A few dressed operators in place of all of T1 and T2: 11 electrons in 8 orbitals of CoCl₄²⁻

CoCl₄²⁻, square planar at the metal. It lies in the xy plane. We keep 11 electrons in 8 localized ROHF/def2-SVP orbitals of the doublet, and freeze the other 86. Filled in the mean field: 1 = dxy(Co), 2 = dyz(Co), 3 = dxz(Co), 4 = px(Cl2), 5 = py(Cl2). Half filled: 6 = dz²(Co). Empty: 7 = s(Co), 8 = dx²−y²(Co).

H = Σ h_pq E_pq + ½ Σ (pq|rs)(E_pq E_rs − δ_qr E_ps), where E_pq = a_p†a_q + b_p†b_q, and a and b annihilate up and down electrons. Our bounds are for this finite model, defined by these rounded integrals, with h_pq = h_qp, (pq|rs) = (qp|rs) = (rs|pq) and all others zero. Repulsion integrals under 3 were replaced by their mean field. All energies are in millihartree.
h11 = −6572, h22 = −6529, h33 = −6558, h44 = −3421, h55 = −3056, h66 = −6463, h77 = −2697, h88 = −6119, h15 = 65, h46 = −144, h47 = 150, h48 = 492, h67 = 493, h68 = 14, h78 = −58
(11|11) = 966, (11|22) = 888, (11|33) = 888, (11|44) = 280, (11|55) = 230, (11|66) = 864, (11|77) = 347, (11|88) = 862, (22|22) = 958, (22|33) = 884, (22|44) = 269, (22|55) = 224, (22|66) = 895, (22|77) = 350, (22|88) = 828, (33|33) = 958, (33|44) = 280, (33|55) = 229, (33|66) = 895, (33|77) = 350, (33|88) = 828, (44|44) = 499, (44|55) = 452, (44|66) = 271, (44|77) = 231, (44|88) = 278, (55|55) = 523, (55|66) = 224, (55|77) = 214, (55|88) = 232, (66|66) = 936, (66|77) = 351, (66|88) = 806, (77|77) = 256, (77|88) = 334, (88|88) = 840
(12|12) = 37, (13|13) = 37, (14|14) = 3, (16|16) = 40, (17|17) = 6, (18|18) = 19, (23|23) = 37, (26|26) = 26, (27|27) = 6, (28|28) = 34, (34|34) = 3, (36|36) = 26, (37|37) = 6, (38|38) = 34, (45|45) = 28, (47|47) = 14, (48|48) = 19, (57|57) = 4, (67|67) = 19, (68|68) = 37, (78|78) = 9
(11|15) = −19, (11|46) = 23, (11|47) = −36, (11|48) = −89, (11|67) = −76, (22|15) = −17, (22|46) = 19, (22|47) = −36, (22|48) = −83, (22|67) = −79, (22|68) = 18, (22|78) = −3, (33|15) = −16, (33|46) = 24, (33|47) = −37, (33|48) = −86, (33|67) = −79, (33|68) = −18, (33|78) = 4, (44|15) = 4, (44|47) = 35, (44|48) = 29, (44|67) = −9, (44|68) = −6, (44|78) = 19, (55|15) = 4, (55|46) = −3, (55|47) = 36, (55|48) = 33, (55|67) = −5, (55|68) = −3, (55|78) = 16, (66|15) = −16, (66|46) = 22, (66|47) = −36, (66|48) = −82, (66|67) = −83, (77|46) = 4, (77|47) = −12, (77|48) = −18, (77|67) = −10, (88|15) = −16, (88|46) = 21, (88|47) = −31, (88|48) = −85, (88|67) = −70
(12|34) = −4, (12|36) = 10, (12|38) = 16, (13|26) = 10, (13|28) = −16, (14|16) = 3, (14|18) = −3, (14|23) = −3, (16|17) = −6, (16|23) = −18, (17|23) = 4, (24|28) = −4, (26|28) = −10, (34|38) = −6, (36|38) = 10, (45|57) = 3, (45|58) = 4, (46|48) = −4, (46|67) = −4, (46|68) = −5, (47|48) = 13, (47|78) = 3, (48|67) = 9, (68|78) = −6

Can we bound the energy E of the lowest doublet to within 4 with a few well-chosen sums of cubic operators? The variational 2-RDM (two-electron reduced density matrix) lower bound, or bootstrap, is a semidefinite program. Its unknowns are the one- and two-body moments (expectation values), and it minimizes ⟨H⟩ under conditions that the true state meets. The moments that it finds, the minimizer, need not be those of any state. They can be taken real, and averaged over spin rotations and the changes of orbitals' signs that leave H unchanged. For an open shell, averaging over rotations makes the program smaller but the bound weaker. We start with the sum rules ⟨N⟩ = 11, ⟨E_pq N⟩ = 11⟨E_pq⟩ and ⟨S²⟩ = ¾, and with ⟨O†O⟩ ≥ 0 for every O that removes two electrons (the P condition), adds two (Q) or moves one (G). The three-index conditions T1 and T2 are large, so we impose them only on a few chosen operators, such as eigenvectors of their matrices at the current minimizer. Each can give a separate inequality, or a row of a small matrix, which covers their combinations too. At each step we try further conditions, shortlist them by their results, and from that list keep the cheapest that meets the target, or else the cheapest that gains at least half as much as the best.

For orbital 1, say, α1 = a1†a1, β1 = b1†b1, α1′ = 1 − α1, n1 = E11, m1 = 2 − n1, q1 = n1 − 1, S1 is its spin, and z1, s1 and d1 project on zero, single and double occupation. A configuration lists the number of electrons in each orbital. The upper bound comes from a truncated configuration-interaction (CI) trial state, here CI in the configurations 22222100, 20222102, 22022102, 02222102, 22022201 and 20222201, at −30427.93. Its main configurations, with their weights rounded down, are 22222100 97.1%, 22022102 0.87%, 20222102 0.87%, 02222102 0.45%, 22022201 0.34%, 20222201 0.34%. We build several such states with the help of full CI, which is affordable here, and pick one with a small error. Full CI also guides the search, by showing how much is left to gain. Numbers are computed in floating point unless they are called proved. Proved bounds are rounded outwards. Unproved energies and gains can be off by 1 in their last digit, as we round them so that they add up. Working uses the printed numbers, an expectation value given without working uses the unrounded moments, and a 0 may be a small number rounded.

Step 1. P, Q and G give −30437.77, which leaves a gap of 9.84. We show a few of the moments, rounded, in units of 10⁻⁴. We mostly pick ones that differ a lot from the trial state's, or that a test below depends on.
moment | meaning | trial state | minimizer
d7 | s(Co) doubly occupied | 0 | 30
n8 | electrons in dx²−y²(Co) | 508 | 1590
q6 | excess electrons in dz²(Co) | 68 | 1016
s6 | dz²(Co) singly occupied | 9932 | 8917
S6·S7 | spin correlation of dz²(Co) and s(Co) | 0 | −37
E82² | a pair from dyz(Co) to dx²−y²(Co) | −1843 | −3011
E86² | a pair from dz²(Co) to dx²−y²(Co) | 0 | −1082
Against the trial state, the minimizer changes the terms of H that move no electrons by +15.5. Among the others, it saves most on moving a pair from dz²(Co) to dx²−y²(Co) (−4.0), then a pair from dyz(Co) to dx²−y²(Co) (−4.0), then a pair from dxz(Co) to dx²−y²(Co) (−3.8).

Erdahl's T1 condition is ⟨O†O + OO†⟩ ≥ 0 for any sum O of products of three annihilators. The three-body terms cancel. T2 is like T1, but for products of a creator followed by two annihilators.
We count one eigenvector for each spin multiplet, and mark the quartets with a star. T1's lowest eigenvalues are −244, −238, −216, −26, −23*, −19, −17, −16*, −15, −15. T2's lowest eigenvalues are −723, −408, −397, −349, −254, −168, −167, −164, −138*, −91*. The lowest eigenvector of T2 begins 0.58 a8†b6a6 + 0.54 a8†b8a8 − 0.38 a6†b8a6 − 0.37 b6†b8b6 + 0.11 b1†b8b1. These terms carry 92% of its weight, and on their own give ⟨O†O + OO†⟩ = 201, so the small terms are what makes it negative.

To find the numbered tests, we scan thousands of simple three-index inequalities at the minimizer, and pick a few that it breaks, favouring short ones with a large estimated gain.

(1) This tests a diagonal element of T2 on dz²(Co) and s(Co), with u = b7†a6a7, writing (u,v) for ⟨u†v + vu†⟩.
(u,u) = ⟨α6α7β7′ + α6′α7′β7⟩ = ⟨½ n7 − d7 + ⅔ S6·S7⟩ = ½(65) − 30 + ⅔(−37) ≈ −22.2, which is impossible. The trial state gives 0.

T2′ extends T2 by letting each of its two squares add its own single annihilators, on any of the same orbitals, to O. Three sets in braces give the orbitals for each of O's three factors. Eigenvectors halfway to the trial state are taken at the mean of its moments and the minimizer's.
A condition's cost is its number of Lagrange multipliers: one for an equation or inequality, and r(r + 1)/2 for each spin block with r rows, which makes 6304 for P, Q and G. Its gain is the rise in the bound when we add it and solve again.
To search for good orbitals for a type of condition, we estimate the gains of many choices, solve with up to three of the most promising, and list the best. Other candidates may just take the orbitals of a numbered test. In all we solve with 12 conditions, and list 11.
condition | cost | gain
lowest T1 eigenvector | 1 | 0.55
lowest T2 eigenvector | 1 | 1.25
T2 on {7}†{6}{7} | 4 | 0.21
8 lowest T1 eigenvectors as separate inequalities | 8 | 1.40
8 lowest T2 eigenvectors as separate inequalities | 8 | 2.20
16 lowest T2 eigenvectors as separate inequalities | 16 | 2.20
8 lowest T1 eigenvectors as one matrix | 24 | 1.49
8 lowest T1 eigenvectors halfway to the trial state as one matrix | 24 | 1.40
8 lowest T2 eigenvectors as one matrix | 36 | 2.60
T2 on {6,8}†{2,6,8}{2,6,8} | 192 | 0.29
T2′ on the commutators [H, a_p] | 300 | 0.10
We keep the 8 lowest T2 eigenvectors as separate inequalities, and the gap falls to 7.64.

Step 2.
moment | meaning | trial state | minimizer
q6 | excess electrons in dz²(Co) | 68 | 1750
s6 | dz²(Co) singly occupied | 9932 | 8216
m4n7 | holes in px(Cl2) times electrons in s(Co) | 0 | 123
S6·S7 | spin correlation of dz²(Co) and s(Co) | 0 | −34
E86 | an electron from dz²(Co) to dx²−y²(Co) | 0 | −33

T1's lowest eigenvalues are −143, −28, −28, −26*, −25, −21, −20*, −18, −14, −12*. T2's lowest eigenvalues are −251, −148, −148, −97, −67, −55, −52, −45, −38, −36. The lowest eigenvector of T2 begins 0.52 a8†b8a8 − 0.34 b6†b8b6 − 0.32 a6†b8a6 + 0.28 a8†b6a6 + 0.26 b1†b8b1. These terms carry 63% of its weight, and on their own give ⟨O†O + OO†⟩ = 173.

(2) This tests the spins and occupations of px(Cl2), dz²(Co) and s(Co) with the T1 operators u = a4a6b7, v = a4b6a7 and w = b4a6a7.
(u,u) = ⟨α4α6β7 + α4′α6′β7′⟩ = ⟨¼ m4 + ¼ n7 − ¼ m4q6 − ¼ m4n7 + ¼ q6n7 + ⅓ S4·S6 − ⅓ S4·S7 − ⅓ S6·S7⟩ = ¼(79) + ¼(71) − ¼(24) − ¼(123) + ¼(−19) + ⅓(−30) − ⅓(1) − ⅓(−34) = −3, which is already impossible
(v,v) = ⟨α4β6α7 + α4′β6′α7′⟩ = ⟨¼ m4 + ¼ n7 − ¼ m4q6 − ¼ m4n7 + ¼ q6n7 − ⅓ S4·S6 + ⅓ S4·S7 − ⅓ S6·S7⟩ = ¼(79) + ¼(71) − ¼(24) − ¼(123) + ¼(−19) − ⅓(−30) + ⅓(1) − ⅓(−34) ≈ 17.7
(w,w) = ⟨β4α6α7 + β4′α6′α7′⟩ = ⟨¼ m4 + ¼ n7 − ¼ m4q6 − ¼ m4n7 + ¼ q6n7 − ⅓ S4·S6 − ⅓ S4·S7 + ⅓ S6·S7⟩ = ¼(79) + ¼(71) − ¼(24) − ¼(123) + ¼(−19) − ⅓(−30) − ⅓(1) + ⅓(−34) ≈ −5.7, which is already impossible
(u,v) = ⟨−a6†b7†b6a7⟩ = ⟨⅔ S6·S7⟩ = ⅔(−34) ≈ −22.7
(u,w) = ⟨−a4†b7†b4a7⟩ = ⟨⅔ S4·S7⟩ = ⅔(1) ≈ 0.7
(v,w) = ⟨−a4†b6†b4a6⟩ = ⟨⅔ S4·S6⟩ = ⅔(−30) = −20
For O = u + v + w, (O,O) = −3 + 17.7 + (−5.7) + 2(−22.7) + 2(0.7) + 2(−20) = −75, which is impossible. The trial state gives 0.

condition | cost | gain
(2) alone | 1 | 0.41
8 lowest T1 eigenvectors as separate inequalities | 8 | 1.15
8 lowest T2 eigenvectors as separate inequalities | 8 | 1.84
16 lowest T1 eigenvectors as separate inequalities | 16 | 1.19
16 lowest T2 eigenvectors as separate inequalities | 16 | 1.93
8 lowest T1 eigenvectors halfway to the trial state as one matrix | 21 | 1.29
8 lowest T1 eigenvectors as one matrix | 24 | 1.19
8 lowest T2 eigenvectors as one matrix | 36 | 1.87
T1 on {4,7}{4,8}{6,7} | 88 | 0.61
8 lowest T2 eigenvectors in one matrix with those kept | 136 | 1.96
We keep the 8 lowest T2 eigenvectors as separate inequalities, and the gap falls to 5.80.

Step 3.
moment | meaning | trial state | minimizer
d7 | s(Co) doubly occupied | 0 | 26
q6 | excess electrons in dz²(Co) | 68 | 760
s6 | dz²(Co) singly occupied | 9932 | 9228
S6·S7 | spin correlation of dz²(Co) and s(Co) | 0 | −32
E86 | an electron from dz²(Co) to dx²−y²(Co) | 0 | 193

T1's lowest eigenvalues are −56, −22*, −20, −19, −16, −14, −14*, −11, −10, −8.9*. T2's lowest eigenvalues are −132, −127, −88, −72, −70, −58, −57, −47, −44, −39. The lowest eigenvector of T2 begins 0.45 a8†b8a8 + 0.40 a8†b6a6 − 0.31 a8†b8a6 − 0.26 a6†b8a6 − 0.26 b6†b8b6. These terms carry 59% of its weight, and on their own give ⟨O†O + OO†⟩ = 754.

(3) This tests the amplitude for moving an electron from dz²(Co) to dx²−y²(Co) with the T2 operators u = b7†a6a7 and v = b7†a7a8.
(u,u) = ⟨α6α7β7′ + α6′α7′β7⟩ = ⟨½ n7 − d7 + ⅔ S6·S7⟩ = ½(58) − 26 + ⅔(−32) ≈ −18.3, which is already impossible
(v,v) = ⟨α7β7′α8 + α7′β7α8′⟩ = ⟨½ n7 − d7 + ⅔ S7·S8⟩ = ½(58) − 26 + ⅔(−15) = −7, which is already impossible
(u,v) = ⟨−a8†a6α7 + a8†a6β7⟩ = ⟨⅙ E86n7 + ⅓ E76E87⟩ = ⅙(−7) + ⅓(23) = 6.5
For O = 2u − v, (O,O) = 4(−18.3) + (−7) − 4(6.5) ≈ −106, which is impossible. The trial state gives 0.

condition | cost | gain
lowest T1 eigenvector | 1 | 0.02
lowest T2 eigenvector | 1 | 0.08
(3) alone | 1 | 0.15
8 lowest T1 eigenvectors as separate inequalities | 8 | 0.34
8 lowest T2 eigenvectors as separate inequalities | 8 | 0.22
8 lowest T1 eigenvectors halfway to the trial state as one matrix | 21 | 0.43
8 lowest T1 eigenvectors as one matrix | 24 | 0.45
T1 on {4}{7}{1,6,8} | 27 | 0.33
8 lowest T2 eigenvectors as one matrix | 36 | 0.24
8 lowest T2 eigenvectors in one matrix with those kept | 300 | 0.54
We keep the 8 lowest T1 eigenvectors as separate inequalities, and the gap falls to 5.46.

Step 4.
moment | meaning | trial state | minimizer
q6 | excess electrons in dz²(Co) | 68 | 651
s6 | dz²(Co) singly occupied | 9932 | 9339
z4 | px(Cl2) empty | 0 | 14
S2·S4 | spin correlation of dyz(Co) and px(Cl2) | 0 | −33
E86 | an electron from dz²(Co) to dx²−y²(Co) | 0 | 28
Against the trial state, the minimizer changes the terms of H that move no electrons by +6.6. Among the others, it saves most on moving an electron from dz²(Co) to dx²−y²(Co) (−1.7), then two electrons from px(Cl2) and dz²(Co) to s(Co) and dx²−y²(Co) (−1.3), then a pair from dz²(Co) to dx²−y²(Co) (−0.9).

T1's lowest eigenvalues are −14, −9.0, −8.2, −8.2, −7.5*, −6.8*, −6.7, −6.0, −5.1, −4.8. T2's lowest eigenvalues are −86, −80, −76, −71, −67, −65, −59, −48, −40, −36. The lowest eigenvector of T2 begins 0.55 a8†b8a8 + 0.36 a8†b6a6 − 0.29 a6†b8a6 − 0.29 b6†b8b6 − 0.26 a8†b8a6. These terms carry 67% of its weight, and on their own give ⟨O†O + OO†⟩ = 889.

(4) This tests the spins and occupations of dyz(Co), dxz(Co) and px(Cl2) with the T2 operators u = b4†a2a4 and v = b3†a2a3.
(u,u) = ⟨α2α4β4′ + α2′α4′β4⟩ = ⟨½ m4 − z4 + ⅔ S2·S4⟩ = ½(54) − 14 + ⅔(−33) = −9, which is already impossible
(v,v) = ⟨α2α3β3′ + α2′α3′β3⟩ = ⟨½ m3 − z3 + ⅔ S2·S3⟩ = ½(547) − 175 + ⅔(19) ≈ 111
(u,v) = ⟨−a3†b4†b3a4⟩ = ⟨⅔ S3·S4⟩ = ⅔(−21) = −14
For O = 7u + v, (O,O) = 49(−9) + 111 + 14(−14) = −526, which is impossible. The trial state gives 0.

We solve with 11 conditions, and list 10.
condition | cost | gain
lowest T2 eigenvector | 1 | 0.08
(4) with any coefficients | 3 | 0.03
8 lowest T1 eigenvectors as separate inequalities | 8 | 0.18
8 lowest T2 eigenvectors as separate inequalities | 8 | 0.23
8 lowest T1 eigenvectors as one matrix | 24 | 0.18
8 lowest T1 eigenvectors halfway to the trial state as one matrix | 24 | 0.13
8 lowest T2 eigenvectors as one matrix | 36 | 0.32
8 lowest T1 eigenvectors in one matrix with those kept | 88 | 0.21
T1 on {7}{2,4,8}{1,2,4,7,8} | 192 | 0.11
8 lowest T2 eigenvectors in one matrix with those kept | 300 | 0.62
We keep the 8 lowest T2 eigenvectors as one matrix, and the gap falls to 5.14.

Step 5.
moment | meaning | trial state | minimizer
q6 | excess electrons in dz²(Co) | 68 | 1118
s6 | dz²(Co) singly occupied | 9932 | 8868
z4 | px(Cl2) empty | 0 | 14
S2·S4 | spin correlation of dyz(Co) and px(Cl2) | 0 | −34
E86 | an electron from dz²(Co) to dx²−y²(Co) | 0 | −97

T1's lowest eigenvalues are −37, −32, −15, −8.9, −8.9, −7.3, −6.9, −6.1*, −6.1, −5.4*. T2's lowest eigenvalues are −83, −64, −58, −41, −39, −36, −33, −32, −24, −23. The lowest eigenvector of T2 begins 0.42 b6†b8b2 − 0.38 a2†b2a2 + 0.36 a6†a8b2 − 0.35 b8†b8b2 − 0.29 a8†a8b2. These terms carry 66% of its weight, and on their own give ⟨O†O + OO†⟩ = 1417.

(5) This tests a diagonal element of T2 on dyz(Co) and px(Cl2), with u = b4†a2a4.
(u,u) = ⟨α2α4β4′ + α2′α4′β4⟩ = ⟨½ m4 − z4 + ⅔ S2·S4⟩ = ½(54) − 14 + ⅔(−34) ≈ −9.7, which is impossible. The trial state gives 0.

condition | cost | gain
(5) alone | 1 | 0.03
8 lowest T1 eigenvectors as separate inequalities | 8 | 0.15
8 lowest T2 eigenvectors as separate inequalities | 8 | 0.29
8 lowest T2 eigenvectors halfway to the trial state as one matrix | 24 | 0.51
8 lowest T1 eigenvectors as one matrix | 29 | 0.18
8 lowest T2 eigenvectors as one matrix | 36 | 0.40
16 lowest T1 eigenvectors as one matrix | 97 | 0.21
8 lowest T1 eigenvectors in one matrix with those kept | 97 | 0.20
T1 on {4}{4,7,8}{1,2,7,8} | 151 | 0.06
8 lowest T2 eigenvectors in one matrix with those kept | 528 | 0.83
We keep the 8 lowest T2 eigenvectors halfway to the trial state as one matrix, and the gap falls to 4.63.

Step 6.
moment | meaning | trial state | minimizer
d7 | s(Co) doubly occupied | 0 | 22
q6 | excess electrons in dz²(Co) | 68 | 1203
s6 | dz²(Co) singly occupied | 9932 | 8686
S6·S7 | spin correlation of dz²(Co) and s(Co) | 0 | −12
E86 | an electron from dz²(Co) to dx²−y²(Co) | 0 | −362

T1's lowest eigenvalues are −26, −9.7, −8.0*, −7.9, −7.3, −5.5, −4.4, −4.4, −3.8, −3.8. T2's lowest eigenvalues are −89, −43, −39, −35, −27, −24, −23, −22, −21, −19. The lowest eigenvector of T2 begins 0.57 a8†b8a6 − 0.34 a8†b8a8 + 0.31 b8†b8b6 + 0.27 a2†b8a2 + 0.27 b2†b8b2. These terms carry 68% of its weight, and on their own give ⟨O†O + OO†⟩ = 2551.

(6) This tests the amplitude for moving an electron from px(Cl2) to dz²(Co) with the T2 operators u = b7†a6a7, v = b6†a4a7 and w = b7†a4a7.
(u,u) = ⟨α6α7β7′ + α6′α7′β7⟩ = ⟨½ n7 − d7 + ⅔ S6·S7⟩ = ½(50) − 22 + ⅔(−12) = −5, which is already impossible
(v,v) = ⟨α4β6′α7 + α4′β6α7′⟩ = ⟨¼ m4 + ¼ n7 + ¼ m4q6 − ¼ m4n7 − ¼ q6n7 + ⅓ S4·S6 + ⅓ S4·S7 + ⅓ S6·S7⟩ = ¼(52) + ¼(50) + ¼(13) − ¼(73) − ¼(19) + ⅓(−20) + ⅓(4) + ⅓(−12) ≈ −3.6, which is already impossible
(w,w) = ⟨α4α7β7′ + α4′α7′β7⟩ = ⟨½ n7 − d7 + ⅔ S4·S7⟩ = ½(50) − 22 + ⅔(4) ≈ 5.7
(u,v) = ⟨−a4†b7†b6a6⟩ = ⟨−½ E46E76⟩ = −½(−2) = 1
(u,w) = ⟨a6†a4α7 − a6†a4β7⟩ = ⟨−⅙ E64n7 − ⅓ E74E67⟩ = −⅙(0) − ⅓(8) ≈ −2.7
(v,w) = ⟨b7†b6α4′ − b7†b6α7⟩ = ⟨−½ E76n7 + ⅓ E76m4 − ⅙ E74E46⟩ = −½(−3) + ⅓(6) − ⅙(4) ≈ 2.8
For O = 3u − 2v + w, (O,O) = 9(−5) + 4(−3.6) + 5.7 − 12(1) + 6(−2.7) − 4(2.8) ≈ −93, which is impossible. The trial state gives 0.

We solve with 11 conditions, and list 10.
condition | cost | gain
lowest T2 eigenvector | 1 | 0.06
(6) alone | 1 | 0.05
8 lowest T1 eigenvectors as separate inequalities | 8 | 0.12
8 lowest T2 eigenvectors as separate inequalities | 8 | 0.37
8 lowest T1 eigenvectors halfway to the trial state as one matrix | 24 | 0.09
8 lowest T1 eigenvectors as one matrix | 29 | 0.12
8 lowest T2 eigenvectors as one matrix | 36 | 0.41
8 lowest T1 eigenvectors in one matrix with those kept | 97 | 0.14
T2 on {6,7}†{4,7}{4,7,8} | 157 | 0.14
8 lowest T2 eigenvectors in one matrix with those kept | 744 | 0.79
We keep the 8 lowest T2 eigenvectors in one matrix with those kept, and the gap falls to 3.84.

These six additions cost 828, and meet the target. Leaving out each addition in turn would lose 0.00, 0.00, 0.29, 0.00, 0.00 and 0.79. So step 4's addition, the costliest that the target can spare, could now be dropped, which would save 36 and leave a gap of 3.84. For comparison, P, Q and G would leave 7.29 with all of T1 at a cost of 15792, or 2.21 with all of T2′ at a cost of 164856.

For the member of the multiplet with Sz = S, which S₊ annihilates, instead of the average over rotations, P, Q and G alone would cost 18200 and leave an energy gap of 5.23.

For the conditions that we kept, the Lagrange multipliers write H as a constant plus terms with nonnegative expectation values (a sum-of-squares certificate, too long to print). Rounding them and the trial state, checking in exact arithmetic and rounding the result outwards proves −30431.78 ≤ E ≤ −30427.93.
Evaluating the certificate in the trial state shows where the remaining gap is, rounded so as to add up: 0.04 in P, 1.29 in Q, 1.22 in G, 0.02 in step 3's addition and 1.27 in step 6's addition. The other conditions have under 0.01 each. Full CI gives −30429.60, so 1.67 of the gap is the trial state's own error.